How small can Lr¹¹⁺ be?

The lawrencium ion Lr¹¹⁺ has 92 electrons and a fixed nucleus, with H = Σᵢ(−½∇ᵢ² − 103/rᵢ) + W (continuum, nonrelativistic, atomic units), where W sums 1/rᵢⱼ over 4186 pairs. What do bounds on energies prove about ⟨Σrᵢ⟩, ⟨Σrᵢ²⟩ and ⟨Σ1/rᵢ²⟩ in an exact ground state, of energy E?

Bounds are rounded outwards (lower ones down, upper ones up), as are the two percentages that pin ⟨Σ1/rᵢ²⟩. The gap and percentages come from the printed numbers.

The Hartree–Fock determinant [Xe] 4f¹⁴ 5d¹⁰ 5f¹² 6s² ³H gives E ≤ −33524. So for an observable A and any number t, a lower bound L on H + tA gives, in the ground state, t⟨A⟩ ≥ L − E ≥ L + 33524. Smearing the 92 electrons to Gaussians of width s lowers their repulsion, and their difference from a screening charge (charges q shaped like exp(−r²/a²)) has a positive Coulomb energy. Dropping that square gives Onsager's inequality W ≥ Σᵢu(rᵢ) − D, with u(r) = maxₛ[Σq erf(r/√(a² + s²))/r − 1/(√(2π)s)] and D = ΣΣqq′/√(π(a² + a′²)). That leaves independent electrons, whose lowest levels we add up. At t = 0, (q, a) = (3.3, 0.019), (13.3, 0.068), (34.7, 0.2), (40, 0.59) gives D ≤ 12337.05 (the unrounded sum of self-energies near 229, 1038, 2402, 1082 and cross terms near 701, 643, 252, 2465, 1011, 2514). At a few radii, with one term for each Gaussian and the smeared electron's self-energy last, adding the terms as rounded:

r | best s | u(r) | screened charge 103 − ru
0.01 | 0.011 | 159 + 216 + 195 + 76 − 36 = 610 | 96.9
0.03 | 0.016 | 100 + 202 + 194 + 76 − 25 = 547 | 86.6
0.1 | 0.034 | 33.0 + 124.6 + 178.4 + 75.7 − 11.7 = 400.0 | 63.0
0.3 | 0.082 | 11.0 + 44.3 + 109.9 + 69.8 − 4.9 = 230.1 | 34.0
1 | 0.29 | 3.30 + 13.30 + 34.70 + 38.74 − 1.38 = 88.66 | 14.3
3 | 1.2 | 1.10 + 4.43 + 11.56 + 13.31 − 0.33 = 30.07 | 12.8

Lower bounds on the filled levels of −½∇² − 103/r + u are 1s² −4709.05, 2s² −847.43, 2p⁶ −825.40, 3s² −228.84, 3p⁶ −217.30, 3d¹⁰ −195.16, 4s² −67.11, 4p⁶ −61.45, 4d¹⁰ −50.66, 4f¹⁴ −35.50, 5s² −20.54, 5p⁶ −18.13, 5d¹⁰ −13.74, 5f¹⁴ −8.26, so E ≥ −21687.86 − 12337.05 ≥ −34025. That gap, 501 or 1.5% of the upper bound's size, gets divided by t, so t can't be small, while a large t distorts the atom.

The virial theorem puts the kinetic energy at T ≤ 34025. Hardy's inequality gives ⟨Σ1/rᵢ²⟩ ≤ 8T ≤ 272200. Filling oscillator shells, 2 × 1.5 + 6 × 2.5 + 12 × 3.5 + 20 × 4.5 + 30 × 5.5 + 22 × 6.5 = 458, gives ⟨Σrᵢ²⟩ ≥ 458²/2T ≥ 3.0. Filling hydrogenic ones gives ⟨Σ1/rᵢ⟩ ≤ 2√((2/2 + 8/8 + 18/18 + 32/32 + 32/50)T) ≤ 795, so ⟨Σrᵢ⟩ ≥ 92²/795 ≥ 10.6. Adding tA to the one-electron potential, and refitting the screening, gives, around the best t:

A | t | L | ⟨A⟩
Σ1/rᵢ² | −0.015 | −34939 | ≤ 94334
Σ1/rᵢ² | −0.03 | −35993 | ≤ 82300
Σ1/rᵢ² | −0.07 | −39962 | ≤ 91972
Σ1/rᵢ² | 0.03 | −32500 | ≥ 34133
Σ1/rᵢ² | 0.07 | −30889 | ≥ 37642
Σ1/rᵢ² | 0.15 | −28506 | ≥ 33453
Σrᵢ | 70 | −31868 | ≥ 23.6
Σrᵢ | 150 | −29715 | ≥ 25.3
Σrᵢ | 300 | −26073 | ≥ 24.8
Σrᵢ² | 100 | −32592 | ≥ 9.3
Σrᵢ² | 200 | −31538 | ≥ 9.9
Σrᵢ² | 500 | −29119 | ≥ 8.8

With the term 200r², (q, a) = (2.3, 0.016), (8, 0.049), (24.6, 0.13), (57.1, 0.34) gives D ≤ 15114.53 and, per electron, the lower bounds 1s² −4654.25, 2s² −795.80, 2p⁶ −773.16, 3s² −181.34, 3p⁶ −169.50, 3d¹⁰ −146.66, 4s² −17.62, 4p⁶ −12.04, 4d¹⁰ −1.58, 4f¹⁴ 12.48, 5s² 51.29, 5p⁶ 54.05, 5d¹⁰ 58.83, 5f¹⁴ 63.96, so H + tA ≥ −16423.28 − 15114.53 ≥ −31538. Hence ⟨Σrᵢ²⟩ ≥ (−31538 + 33524)/200 ≥ 9.9.

With the term 150r, (q, a) = (2.3, 0.016), (8.9, 0.051), (27.4, 0.14), (53.2, 0.36) gives D ≤ 14921.61 and, per electron, the lower bounds 1s² −4654.53, 2s² −789.55, 2p⁶ −768.13, 3s² −166.41, 3p⁶ −155.33, 3d¹⁰ −134.16, 4s² 4.75, 4p⁶ 10.11, 4d¹⁰ 20.13, 4f¹⁴ 33.58, 5s² 71.72, 5p⁶ 74.40, 5d¹⁰ 79.19, 5f¹⁴ 84.83, so H + tA ≥ −14792.40 − 14921.61 ≥ −29715. Hence ⟨Σrᵢ⟩ ≥ (−29715 + 33524)/150 ≥ 25.3.

The term −0.03/r² lowers the effective l of s states to √(¼ − 0.06) − ½ = −0.064. Then (q, a) = (3.1, 0.017), (13.4, 0.065), (35.3, 0.2), (39.5, 0.59) gives D ≤ 12484.90 and, per electron, the lower bounds 1s² −5442.54, 2s² −923.99, 2p⁶ −844.50, 3s² −246.22, 3p⁶ −221.16, 3d¹⁰ −196.36, 4s² −71.76, 4p⁶ −62.25, 4d¹⁰ −50.70, 4f¹⁴ −35.26, 5s² −21.86, 5p⁶ −18.34, 5d¹⁰ −13.76, 6s² −8.56, 5f¹² −8.24, so H + tA ≥ −23508.08 − 12484.90 ≥ −35993. Hence ⟨Σ1/rᵢ²⟩ ≤ (−35993 + 33524)/(−0.03) ≤ 82300.

For comparison, per electron in the determinant's (not canonical) orbitals:

subshell | ⟨1/r²⟩ | ⟨r⟩ | ⟨r²⟩
1s | 21026 | 0.0147 | 0.000287
2s | 2407 | 0.0611 | 0.00437
2p | 805 | 0.0515 | 0.00320
3s | 576 | 0.151 | 0.0258
3p | 193 | 0.143 | 0.0234
3d | 114 | 0.123 | 0.0175
4s | 165 | 0.315 | 0.111
4p | 55.2 | 0.312 | 0.110
4d | 31.5 | 0.305 | 0.106
4f | 20.1 | 0.285 | 0.0938
5s | 45.9 | 0.630 | 0.442
5p | 15.0 | 0.651 | 0.474
5d | 7.86 | 0.699 | 0.552
5f | 3.88 | 0.832 | 0.798
6s | 10.9 | 1.29 | 1.83
sum over all 92 | 56732 | 37.1 | 26.1

So ⟨Σ1/rᵢ²⟩, of which 1s supplies 74%, is pinned between 66% and 146% of the determinant's value. The bound on ⟨Σrᵢ⟩ reaches 68% (from T alone, 29%), and that on ⟨Σrᵢ²⟩, of which 5f supplies 37%, reaches 38% (from T alone, 11%). Neither gets an upper bound, since for t < 0 the energy is unbounded below.